The Neumann gap of a tetromino

· A B
C D ·

With ∂ψ/∂n = 0 on the boundary of these 4 unit squares, the continuum −∇² has λ₁ = 0. Bound λ₂. Where is its eigenfunction steepest?

Bounds are rounded outwards (lower ones down, upper ones up). Widths come from the printed bounds.

Let m be the mean of ψ on a square. Over adjacent pairs, Σ(m − m′)² ≤ ∫|∇ψ|², and the variance within the squares is at most ∫|∇ψ|²/π². Adding the variances between and within them gives 1/λ₂ ≤ 1/a + 1/π², where a is the gap of the squares' graph Laplacian.

The graph is a tree. Join every pair of squares by its path. By Cauchy–Schwarz, 4/a is at most the largest total length of the paths through one link.

link | smaller side | sizes | each side's summed distances to it | total length
AD | AB | 2, 2 | 1, 1 | 2×2 + 2×1 + 2×1 = 8
AB | B | 1, 3 | 0, 3 | 3 + 3 = 6
CD | C | 1, 3 | 0, 3 | 3 + 3 = 6

So a ≥ 1/2 and λ₂ ≥ 0.475. The Laplacian has the diagonal (2, 1, 1, 2). With 0.585 taken off it, the pivots are 1.42, −0.292, 0.415, 0.011. Only B's is negative, so a > 0.585 and λ₂ ≥ 0.552. From above, try a bilinear ψ with these corner values:

  ·   8  14  20
−21  −7   7  21
−20 −14  −8   ·

Summed from A to D, ∫|∇ψ|² = (1390 + 718 + 718 + 1390)/6 = 2108/3, ∫ψ² = (1768 + 8992 + 8992 + 1768)/36 = 5380/9 and ∫ψ = 0. Without its mean, ψ gives λ₂ ≤ 1.18. On triangles of diameter h, Crouzeix–Raviart elements with Liu's correction, and conforming linear ones, give these lower and upper bounds:

h | edges | lower | upper | width/upper | time
1 | 29 | 0.74 | 1.17 | 37% | 4 ms
1/2 | 106 | 0.833 | 0.988 | 16% | 7 ms
1/4 | 404 | 0.872 | 0.931 | 6.3% | 10 ms
1/8 | 1576 | 0.888 | 0.911 | 2.5% | 50 ms (also bounding λ₃ to λ₆)

As the last mesh also gives λ₃ ≥ 2.76, the level is simple. An accurate trial state spends these percentages of its kinetic energy in each square, uncertified:

 · 34 16
16 34  ·

A, B and D take 84% of it, on 75% of the area.